Weighted clusters for the transverse-field Ising ferromagnet on the bilayer square lattice, J = (−1, −1), h = 3.5

Spins 1/2 with Pauli matrices X, Y, Z sit on the infinite bilayer square lattice. Its 2D cell has two sites (A1, A2), and A1(1,0) is A1 shifted by (1,0) cells. Each cell's five bonds form two symmetry classes:
class 1, J₁ = −1: A1–A1(1,0), A1–A1(0,1), A2–A2(1,0), A2–A2(0,1) (in a layer, making separate nets)
class 2, J₂ = −1: A1–A2 (rungs, making dimers)
H = Σ J ZᵢZⱼ − h Σ Xᵢ counts each bond once, with h = 3.5. Bound the ground-state energy per site, e.

Bounds are rounded outwards (lower ones down, upper ones up). Unless stated otherwise, gaps and percentages come from the printed numbers.

Let z₁, z₂ be the means of ⟨ZZ⟩ over each class and x that of ⟨X⟩ over the sites. Then e = −2z₁ − 0.5 z₂ − 3.5 x. A site's X term anticommutes with its half of its bonds, of norm 2.5. Their squares add, so e ≥ −√(3.5² + 2.5²) ≥ −4.3012.

Any state bounds e from above. These repeat a unit along the given cell vectors, perhaps with commuting or disjoint gates on top, so that interval arithmetic can evaluate them on the infinite lattice.
optimized unit | repeated by | e ≤
two unentangled spins | (1,0) (0,1) | −3.725 + 10⁻⁶
two spins with 5 commuting gates exp(−iθSᶻSᶻ), one a bond, in local axes | (1,0) (0,1) | −3.7634
one 16-site cluster | (2,−2) (1,3) | −3.7524
one 16-site cluster joined by four 4-site gates | (2,2) (2,−2) | −3.7668

For Anderson's cluster bound, spread one cell's total couplings, −4 for z₁, −1 for z₂ and −7 for x, over the matching terms in a cluster, to make an operator W. Averaged over its symmetry copies, ⟨W⟩ = 2e in the ground state, so e ≥ λ/2 for its lowest eigenvalue λ. The weights can be tuned, and other terms added with weights that cancel over equivalent places, since neither changes that average. These are six of 43 clusters tried with tuned weights, each the best trade-off of bound and simplicity in its size range, except III, picked as a weaker contrast:
I, A1 with four of its five neighbours: A1, A1(−1,0), A1(0,1), A1(0,−1), A2
II, A1 with its five neighbours and one further site: A1, A1(−1,0), A1(1,0), A1(0,1), A1(0,−1), A2, A2(−1,0)
III, a class-1 square with four of its twelve neighbours: A1, A1(1,0), A1(1,1), A1(0,1), A2, A2(1,0), A2(0,1), A2(1,1)
IV, A1 with its five neighbours and three further sites: A1, A1(−1,0), A1(1,0), A1(0,1), A1(0,−1), A2, A2(−1,0), A1(−1,1), A1(−1,−1)
V, a class-2 bond with its eight neighbours: A1, A2, A1(1,0), A1(−1,0), A1(0,1), A1(0,−1), A2(1,0), A2(−1,0), A2(0,1), A2(0,−1)
VI, a class-1 bond with its eight neighbours and two further sites: A1, A1(1,0), A2, A2(1,0), A1(−1,0), A1(2,0), A2(−1,0), A2(2,0), A1(0,1), A1(0,−1), A1(1,1), A1(1,−1)

The table has certified lower bounds on e, with the number of free weights in brackets. The gap is from a row's best bound to the best trial state's energy, relative to that energy's magnitude, 3.7668.
cluster | sites | bonds by class | equal weights | tuned weights | added pair terms | added three-site terms | gap | seconds
I | 5 | 3+1 | −4.1029 | −3.9195 (4) | −3.9195 (9) | −3.9195 (20) | 4.1% | <0.1
II | 7 | 5+2 | −4.0269 | −3.8637 (9) | −3.8492 (32) | −3.8484 (125) | 2.2% | 0.9
III | 8 | 8+4 | −3.8978 | none free | none free | none free | 3.5% | 0.1
IV | 9 | 9+2 | −3.9564 | −3.8418 (12) | −3.8248 (54) | not run | 1.5% | 3
V | 10 | 8+5 | −3.9657 | −3.8326 (2) | −3.8296 (4) | −3.8294 (11) | 1.7% | 0.7
VI | 12 | 12+4 | −3.9245 | −3.8198 (10) | −3.8032 (52) | not run | 0.97% | 13
On VI, tuned weights close 66% of the gap from −3.9245 and added pair terms 11%. The 7 sites of II beat the 8 of III by 0.0494.

Number the sites of VI from 1 to 12. Each row's terms share its weight evenly.
for | terms | equal weight | mean in a ground state of that W | tuned weight
z₁ | 1–2 | −1/3 | 0.573 | −1
z₁ | 1–5, 2–6 | −2/3 | 0.421 | −0.85
z₁ | 1–9, 1–10, 2–11, 2–12 | −4/3 | 0.457 | −1.72
z₁ | 3–4 | −1/3 | 0.434 | −0.14
z₁ | 3–7, 4–8 | −2/3 | 0.382 | −0.15
z₁ | 9–11, 10–12 | −2/3 | 0.410 | −0.14
z₂ | 1–3, 2–4 | −0.5 | 0.456 | −0.94
z₂ | 5–7, 6–8 | −0.5 | 0.321 | −0.06
x | 1, 2 | −7/6 | 0.659 | −4.33
x | 3, 4 | −7/6 | 0.798 | −0.91
x | 5, 6 | −7/6 | 0.873 | −0.52
x | 7, 8 | −7/6 | 0.886 | −0.07
x | 9, 10, 11, 12 | −7/3 | 0.838 | −1.17
Equal weights let x be 0.659 on site 1 but 0.886 on the equivalent site 7. Tuning gives these two terms the weights −2.2 and −0.035, and both means become 0.809 in a mixture of the tuned W's lowest states. With these rounded weights, interval Cholesky factorization proves W ≥ −7.6396, so e ≥ −3.8198.

That optimum still tells apart operators that the lattice makes equivalent. Added terms equalize the sets (a), (b) and (c) in turn, each the best of up to four tried, using six of the 42 further free weights.
set | added terms | mean just before its turn | weight
(a) | Z₁Z₄, Z₂Z₃ | 0.329 | −0.14
(a) | Z₁Z₇, Z₂Z₈ | 0.314 | −0.28
(a) | Z₃Z₅, Z₄Z₆ | 0.373 | 0.14
(a) | Z₃Z₉, Z₃Z₁₀, Z₄Z₁₁, Z₄Z₁₂ | 0.368 | 0.28
(b) | Z₁Z₁₁, Z₁Z₁₂, Z₂Z₉, Z₂Z₁₀ | 0.343 | −0.28
(b) | Z₅Z₉, Z₅Z₁₀, Z₆Z₁₁, Z₆Z₁₂ | 0.398 | 0.28
(c) | Z₁Z₆, Z₂Z₅ | 0.353 | −0.17
(c) | Z₃Z₈, Z₄Z₇ | 0.381 | 0.03
(c) | Z₉Z₁₀, Z₁₁Z₁₂ | 0.404 | 0.14
The 13 earlier weights are now −0.98, −0.98, −1.97, −0.02, −0.02, −0.03, −0.98, −0.02, −5.35, −0.37, −0.38, −0.15, −0.75. With this rounding, W ≥ −7.6164, so e ≥ −3.8082, a gain of 0.0116. With unrounded weights, the three steps bring 47.4%, 34.5% and 18.1% of the gain. The table's −3.8032 comes from a separate certificate, with all 52 free weights tuned to seven decimals.

The best lower bound is the table's entry for VI with added pair terms, whose certificate isn't printed. So −3.8032 ≤ e ≤ −3.7668, which is 0.0418 to 0.0782 below the unentangled state's −3.725. Quantum Monte Carlo on 968 sites at temperature 1/10 gives an uncertified −3.7687 ± 0.0011, 95% of the way from the lower bound to the upper.
uncertified mean | optimum of cluster VI | best trial state | difference × coefficient in e
z₁ | 0.4007 | 0.4551 | −0.1088
z₂ | 0.4043 | 0.4562 | −0.0260
x | 0.7999 | 0.7511 | 0.1708
The last column adds up to 0.0360, which differs from cluster VI's gap of 0.0364 owing to rounding.

Retuning cluster V, without added terms, at other values of h gives these bounds, beside its uncertified means:
h | e ≥ | z₁ | z₂ | x
0.5 | −2.5251 | 0.99 | 0.99 | 0.10
1.5 | −2.7272 | 0.91 | 0.91 | 0.31
2.5 | −3.1473 | 0.72 | 0.71 | 0.54
4.5 | −4.7103 | 0.23 | 0.19 | 0.92
5.5 | −5.6545 | 0.16 | 0.12 | 0.96
7.5 | −7.6020 | 0.10 | 0.08 | 0.98
Used as a trial state at another h, the original ground state has energy e + (−x)(h − 3.5), which can't be below that row's bound. Since e ≤ −3.7668, h = 4.5 gives x ≤ (−4.7103 + 3.7668)/(−1) ≤ 0.944 and h = 2.5 gives x ≥ (−3.1473 + 3.7668)/1 ≥ 0.619.